Casimir bounds for Cr₈V₆ as a hexacapped hexagonal bipyramid

Sites 1…6 are V⁴⁺ (s = 1/2); sites 7…14 are Cr³⁺ (s = 3/2). H = Σ J Sᵢ·Sⱼ over 36 bonds (model values, cm⁻¹):
J = 40 on 1–2, 1–6, 2–3, 3–4, 4–5, 5–6
J = 30 on 1–7, 1–12, 1–13, 1–14, 2–7, 2–8, 2–13, 2–14, 3–8, 3–9, 3–13, 3–14, 4–9, 4–10, 4–13, 4–14, 5–10, 5–11, 5–13, 5–14, 6–11, 6–12, 6–13, 6–14
J = 20 on 7–13, 8–14, 9–13, 10–14, 11–13, 12–14
Bound E₀, the lowest of its 4,194,304 energies, by splitting H into solvable pieces.

Bounds, including those in the coupled state's steps, are rounded outwards (lower ones down, upper ones up). Gaps, the slack and its shares come from the printed numbers.

If H is a sum of pieces, E₀ is at least the sum of their lowest eigenvalues. S(A) sums the spins on the sites A, so S(A)² = Σ s(s+1) + 2Σ Sᵢ·Sⱼ. Two such spins of sizes a and b, coupled to c (written a ⊗ b → c), have S(A)·S(B) = [c(c+1) − a(a+1) − b(b+1)]/2. Images are under the 12 symmetries generated by (2 6)(3 5)(7 12)(8 11)(9 10)(13 14) and (1 2)(3 6)(4 5)(8 12)(9 11).

Minimizing each bond, E₀ ≥ −6×40×(1/2)×(1/2 + 1) − 24×30×(1/2)×(3/2 + 1) − 6×20×(3/2)×(3/2 + 1) = −1530. That would need S₁₃·S(1…7,9,11) = −6×1.25 − 3×3.75 = −18.75, below its minimum −12.75.

A star is a site with some of its neighbours. A linear program shares the couplings among stars:
  20 S₁·S(2,6,7,12,13,14) ≥ −20×(1/2)×(7 + 1) = −80 [6 images]
  10 S₁·S(7,12,13,14) ≥ −10×(1/2)×(6 + 1) = −35 [6 images]
  20 S₁₃·S(7,9,11) ≥ −20×(3/2)×(9/2 + 1) = −165; likewise S₁₄·S(8,10,12)
Pairs in several pieces get their full J: 2×20 = 40 on 1–2; 20 + 10 = 30 on 1–7, 1–13 (and pairs equivalent by symmetry). So E₀ ≥ −6×80 − 6×35 − 2×165 = −1020. No weights do better: ⟨Sᵢ·Sⱼ⟩ = −0.25 on 1–2; −1 on 1–7; −0.75 on 1–13; −2.75 on 7–13 (and images) obeys all such inequalities at this energy. But it makes S(1,2,7,13)² = 9 + 2×(−0.25 − 2×1 − 2×0.75 − 2.75) = −4, below its minimum 0.

Adding triangles and tetrahedra:
  10 S₁·S(2,6,7,12,13,14) ≥ −10×(1/2)×(7 + 1) = −40 [6 images]
  10 S(1,2,7,13)² ≥ 0 [6 images]
Pairs in several pieces get their full J: 20 + 2×10 = 40 on 1–2; 20 + 10 = 30 on 1–7, 1–13 (and pairs equivalent by symmetry). Subtract the squares' s(s+1) terms, 120×0.75 + 120×3.75 = 540. So E₀ ≥ −6×40 − 540 = −780. Bicliques such as S(13,14)·S(1…6) gain nothing.

S(A)², S(B)² and S(A)·S(B) commute, so mixed pieces are solvable too, bonded or not:
  (80/7) S₁₃·S(1…7,9,11) + (16/7) S(1…7,9,11)² is least at 3/2 ⊗ 7/2 → 2: (80/7)×(−27/4) + (16/7)×(63/4) = −288/7 [2 images]
  (100/7) S₁·S(2,6,7,12,13,14) + (25/21) S(2,6,7,12,13,14)² is least at 1/2 ⊗ 3 → 5/2: (100/7)×(−2) + (25/21)×12 = −100/7 [6 images]
  −(32/7) S(1,2,7)·S(3,4,9) + (12/7) S(1,2,7)² + (12/7) S(3,4,9)² is least at 5/2 ⊗ 5/2 → 5: −(32/7)×(25/4) + (12/7)×(35/4) + (12/7)×(35/4) = 10/7 [6 images]
  −(50/21) S(1,7,13)·S(3,8,14) + (20/21) S(1,7,13)² + (20/21) S(3,8,14)² is least at 7/2 ⊗ 7/2 → 7: −(50/21)×(49/4) + (20/21)×(63/4) + (20/21)×(63/4) = 5/6 [6 images]
Pairs in several pieces get their full J: 2×100/7 + 2×32/7 + 2×24/7 − 32/7 = 40 on 1–2; 2×32/7 + 50/21 − 50/21 − 2×32/7 = 0 on 1–3; 2×32/7 − 2×32/7 = 0 on 1–4; 100/7 + 32/7 + 2×24/7 + 50/21 + 40/21 = 30 on 1–7; 32/7 + 50/21 − 50/21 − 32/7 = 0 on 1–8; 32/7 − 32/7 = 0 on 1–9, 7–9; 100/7 + 80/7 + 2×50/21 + 40/21 − 50/21 = 30 on 1–13; 50/21 − 50/21 = 0 on 7–8; 80/7 + 2×50/21 + 2×40/21 = 20 on 7–13; 2×50/21 − 2×50/21 = 0 on 7–14; 6×50/21 − 6×50/21 = 0 on 13–14 (and pairs equivalent by symmetry). Subtract the squares' s(s+1) terms, (600/7)×(15/4) + (660/7)×(3/4) = 2745/7. So E₀ ≥ −2×288/7 − 6×100/7 + 6×10/7 + 6×5/6 − 2745/7 = −3826/7.

Any state's mean energy bounds E₀ from above. A collinear state with 2, 4, 6…12 down frustrates 1–13, 1–14, 2–7, 2–8, 3–13, 3–14, 4–9, 4–10, 5–13, 5–14, 6–11, 6–12 and gives −6×45 − 12×22.5 − 6×10 + 12×22.5 = −330. In a coupled state Sᵢ acts as gᵢS(A) (projection theorem), with g = 1 at first. Joining A to B adds the energy K times the product S(A)·S(B), where K = Σ J gᵢgⱼ over the bonds between them:
  Align S(2,12) to 2: g = 1/4 for s = 1/2 and 3/4 for s = 3/2.
  Align S(6,10) to 2: g = 1/4 for s = 1/2 and 3/4 for s = 3/2.
  Align S(7,11) to 3: g = 1/2.
  S₅ with S(6,10), 1/2 ⊗ 2 → 3/2: product (3.75 − 0.75 − 6)/2 = −1.5, K = 40×(1/4) + 30×(3/4) = 32.5, energy −48.75; g scales by (0.75 − 1.5)/3.75 = −1/5 and 6/5.
  S₃ with S₈, 1/2 ⊗ 3/2 → 1: product (2 − 0.75 − 3.75)/2 = −1.25, K = 30, energy −37.5; g scales by (0.75 − 1.25)/2 = −1/4 and 5/4.
  S₁ with S(2,12), 1/2 ⊗ 2 → 3/2: product (3.75 − 0.75 − 6)/2 = −1.5, K = 40×(1/4) + 30×(3/4) = 32.5, energy −48.75; g scales by (0.75 − 1.5)/3.75 = −1/5 and 6/5.
  S₄ with S₉, 1/2 ⊗ 3/2 → 1: product (2 − 0.75 − 3.75)/2 = −1.25, K = 30, energy −37.5; g scales by (0.75 − 1.25)/2 = −1/4 and 5/4.
  S(4,9) with S(7,11), 1 ⊗ 3 → 4: product (20 − 2 − 12)/2 = 3, K = 0, energy 0; g scales by (2 + 3)/20 = 1/4 and 3/4.
  S(1,2,12) with S(5,6,10), 3/2 ⊗ 3/2 → 3: product (12 − 3.75 − 3.75)/2 = 2.25, K = 40×(−1/5)×(3/10) + 30×(3/10)×(9/10) = 5.7, energy 12.825; g scales by 1/2 and 1/2.
  S(1,2,5,6,10,12) with S(3,8), 3 ⊗ 1 → 4: product (20 − 12 − 2)/2 = 3, K = 40×(−1/4)×(3/20) + 30×(3/20)×(5/4) = 4.125, energy 12.375; g scales by (12 + 3)/20 = 3/4 and 1/4.
  S(1,2,3,5,6,8,10,12) with S₁₄, 4 ⊗ 3/2 → 5/2: product (8.75 − 20 − 3.75)/2 = −7.5, K = 2×30×(−3/40) + 2×30×(9/80) + 30×(−1/16) + 20×(5/16) + 2×20×(27/80) = 20.125, energy −150.9375; g scales by (20 − 7.5)/8.75 = 10/7 and −3/7.
  S(1,2,3,5,6,8,10,12,14) with S₁₃, 5/2 ⊗ 3/2 → 4: product (20 − 8.75 − 3.75)/2 = 3.75, K = 2×30×(−3/28) + 2×30×(9/56) + 30×(−5/56) = 15/28, energy 225/112; g scales by (8.75 + 3.75)/20 = 5/8 and 3/8.
  S(1,2,3,5,6,8,10,12,13,14) with S(4,7,9,11), 4 ⊗ 4 → 0: product (0 − 20 − 20)/2 = −20, K = 6935/896, energy < −154.799.
So E₀ ≤ −2×48.75 − 2×37.5 + 12.825 + 12.375 − 150.9375 + 225/112 − 154.799 < −451.02, with S = 0.

method | certified E₀ | relative gap to −486.28
36 bonds | ≥ −1530.00 | 215%
+ 1370 stars | ≥ −1020.00 | 110%
+ 36 triangles and tetrahedra | ≥ −780.00 | 60%
+ 129 bicliques | ≥ −780.00 | 60%
20 pieces as above | ≥ −546.58 | 12%
SDP, ⟨O†O⟩ ≥ 0 for O linear in the spins (13 moments, <0.1 s) | ≥ −675.01 | 39%
SDP, O quadratic (363 moments, 0.4 s) | ≥ −523.47 | 7.6%
collinear | ≤ −330.00 | 32%
coupled | ≤ −451.02 | 7.3%
matrix-product state (80 multiplets kept, S = 5, 8 s) | ≤ −486.28 | 0

Uncertified ⟨Sᵢ·Sⱼ⟩, averaged over images, in the matrix-product state (coupled state in brackets): 0.11 (−0.19) on 1–2, −0.55 (−0.28) on 1–7, −0.29 (0.01) on 1–13, −1.76 (−2.56) on 7–13. The last split's slack, −486.28 + 546.58 = 60.3, divides among its pieces by how far their means in that state (from unrounded correlations) exceed their minima:
piece | mean | minimum | share with images
−(50/21) S(1,7,13)·S(3,8,14) + (20/21) S(1,7,13)² + (20/21) S(3,8,14)² | 4.13 | 5/6 | 33%
(100/7) S₁·S(2,6,7,12,13,14) + (25/21) S(2,6,7,12,13,14)² | −11.84 | −100/7 | 24%
−(32/7) S(1,2,7)·S(3,4,9) + (12/7) S(1,2,7)² + (12/7) S(3,4,9)² | 3.73 | 10/7 | 23%
(80/7) S₁₃·S(1…7,9,11) + (16/7) S(1…7,9,11)² | −35.1 | −288/7 | 20%